Temple's inequality by Wick ordering in two dimensions

(a) A particle in two dimensions has H = −∇² + V with V = x⁴/2 + y⁴/2 + xy (ħ²/2m = 1). E₀ is its lowest energy. Enclose E₀ from the mean and variance of H in a Gaussian.
(b) As in (a), with V = x⁴/2 + y⁴/2 + x² + xy.
(c) As in (a), with V = x⁴/2 + y⁴/2 + 4x² + xy.

Bounds are rounded outwards (lower ones down, upper ones up), and energy variances are rounded up. Gaps and percentages come from the rounded numbers as printed.

(a) The ground state is unchanged by every reversal of coordinates that keeps V; let E₁ be the next such level. With V₀ = x² + y²,
  V − V₀ = (1/2)(x² − 3/2)² + (1/2)(y² − 3/2)² + (1/2)(x + y)² − 9/4
V₀'s first such excited state is the one that grows as x² times its Gaussian, at 1 + 1 + 2 + 2 = 6, so E₁ ≥ 6 − 9/4 = 15/4 = ρ. If E₁ ≥ ρ, then (H − E₀)(H − ρ) ≥ 0, so a state of mean energy η < ρ and variance σ² gives Temple's bounds η − σ²/(ρ − η) ≤ E₀ ≤ η.

If a Gaussian φ² gives x the variance α, the Wick powers :x²: = x² − α, :x³: = x³ − 3αx and :x⁴: = x⁴ − 6αx² + 3α² are orthogonal, with ⟨(:xⁿ:)²⟩ = n!αⁿ. Mixed powers are their products. In them, the constant term of Hφ/φ is η and the rest gives σ².

Take φ = e^(−x²/2 − y²/2), with variances (1/2, 1/2). Then
  Hφ/φ = x⁴/2 + y⁴/2 − x² + xy − y² + 2
    = (1/2):x⁴: + (1/2):y⁴: + (1/2):x²: + :xy: + (1/2):y²: + 7/4
  σ² = (1/2)²(3/2) + (1/2)²(3/2) + (1/2)²(1/2) + (1/4) + (1/2)²(1/2) ≤ 1.25
with 30% of that from :x⁴:. So η = 7/4 and E₀ ≥ 7/4 − 1.25/(15/4 − 7/4) = 9/8 > 1.12.

Take φ = e^(−2x²/3 − 2y²/3), with variances (3/8, 3/8). Then
  Hφ/φ = x⁴/2 + y⁴/2 − 16x²/9 + xy − 16y²/9 + 8/3
    = (1/2):x⁴: + (1/2):y⁴: − (47/72):x²: + :xy: − (47/72):y²: + 337/192
  σ² = (1/2)²(243/512) + (1/2)²(243/512) + (47/72)²(9/32) + (9/64) + (47/72)²(9/32) ≤ 0.618
with 23% of that from :xy:. So η = 337/192 and E₀ ≥ 337/192 − 0.618/(15/4 − 337/192) > 1.44.

So 1.44 ≤ E₀ ≤ 1.75, a gap of 16% of the zero-point energy (1.88). Numerically (uncertified) E₀ ≈ 1.634. On the same scale the lower bounds 1.12 and 1.44 miss it by 27% and 10%, and the upper bounds 1.75 and 1.76 by 6.2% and 6.7%.

(b) With V₀ = x² + y²,
  V − V₀ = (1/2)(x² − y²/2)² + (3/8)(y² − 4/3)² + (1/2)(xy + 1)² − 7/6
V₀'s first such excited state is the one that grows as x² times its Gaussian, at 1 + 1 + 2 + 2 = 6, so E₁ ≥ 6 − 7/6 = 29/6 = ρ.

Take φ = e^(−x² − y²/2), with variances (1/4, 1/2). Then
  Hφ/φ = x⁴/2 + y⁴/2 − 3x² + xy − y² + 3
    = (1/2):x⁴: + (1/2):y⁴: − (9/4):x²: + :xy: + (1/2):y²: + 71/32
  σ² = (1/2)²(3/32) + (1/2)²(3/2) + (9/4)²(1/8) + (1/8) + (1/2)²(1/2) ≤ 1.29
with 49% of that from :x²:. So η = 71/32 and E₀ ≥ 71/32 − 1.29/(29/6 − 71/32) > 1.725.

Take φ = e^(−3x²/4 − 5y²/8), with variances (1/3, 2/5). Then
  Hφ/φ = x⁴/2 + y⁴/2 − 5x²/4 + xy − 25y²/16 + 11/4
    = (1/2):x⁴: + (1/2):y⁴: − (1/4):x²: + :xy: − (29/80):y²: + 423/200
  σ² = (1/2)²(8/27) + (1/2)²(384/625) + (1/4)²(2/9) + (2/15) + (29/80)²(8/25) ≤ 0.417
with 37% of that from :y⁴:. So η = 423/200 and E₀ ≥ 423/200 − 0.417/(29/6 − 423/200) > 1.961.

So 1.961 ≤ E₀ ≤ 2.115, a gap of 7.4% of the zero-point energy (2.08). Numerically (uncertified) E₀ ≈ 2.0504. On the same scale the lower bounds 1.725 and 1.961 miss it by 16% and 4.3%, and the upper bounds 2.219 and 2.115 by 8.1% and 3.1%.

(c) With V₀ = 9x²/4 + 9y²/4,
  V − V₀ = (1/2)(x² − y²/3 + 3/4)² + (4/9)(y² − 39/16)² + (1/3)(xy + 1/2)² + (x + y/3)² + y²/18 − 577/192
V₀'s first such excited state is the one that grows as x² times its Gaussian, at 3/2 + 3/2 + 3 + 3 = 9, so E₁ ≥ 9 − 577/192 > 59/10 = ρ.

Take φ = e^(−x² − y²/2), with variances (1/4, 1/2). Then
  Hφ/φ = x⁴/2 + y⁴/2 + xy − y² + 3
    = (1/2):x⁴: + (1/2):y⁴: + (3/4):x²: + :xy: + (1/2):y²: + 95/32
  σ² = (1/2)²(3/32) + (1/2)²(3/2) + (3/4)²(1/8) + (1/8) + (1/2)²(1/2) ≤ 0.719
with 52% of that from :y⁴:. So η = 95/32 and E₀ ≥ 95/32 − 0.719/(59/10 − 95/32) > 2.723.

Take φ = e^(−9x²/8 − 5y²/8), with variances (2/9, 2/5). Then
  Hφ/φ = x⁴/2 + y⁴/2 − 17x²/16 + xy − 25y²/16 + 7/2
    = (1/2):x⁴: + (1/2):y⁴: − (19/48):x²: + :xy: − (29/80):y²: + 7973/2700
  σ² = (1/2)²(128/2187) + (1/2)²(384/625) + (19/48)²(8/81) + (4/45) + (29/80)²(8/25) ≤ 0.315
with 49% of that from :y⁴:. So η = 7973/2700 and E₀ ≥ 7973/2700 − 0.315/(59/10 − 7973/2700) > 2.846.

So 2.846 ≤ E₀ ≤ 2.953, a gap of 3.7% of the zero-point energy (2.91). Numerically (uncertified) E₀ ≈ 2.9106. On the same scale the lower bounds 2.723 and 2.846 miss it by 6.4% and 2.2%, and the upper bounds 2.969 and 2.953 by 2.0% and 1.5%.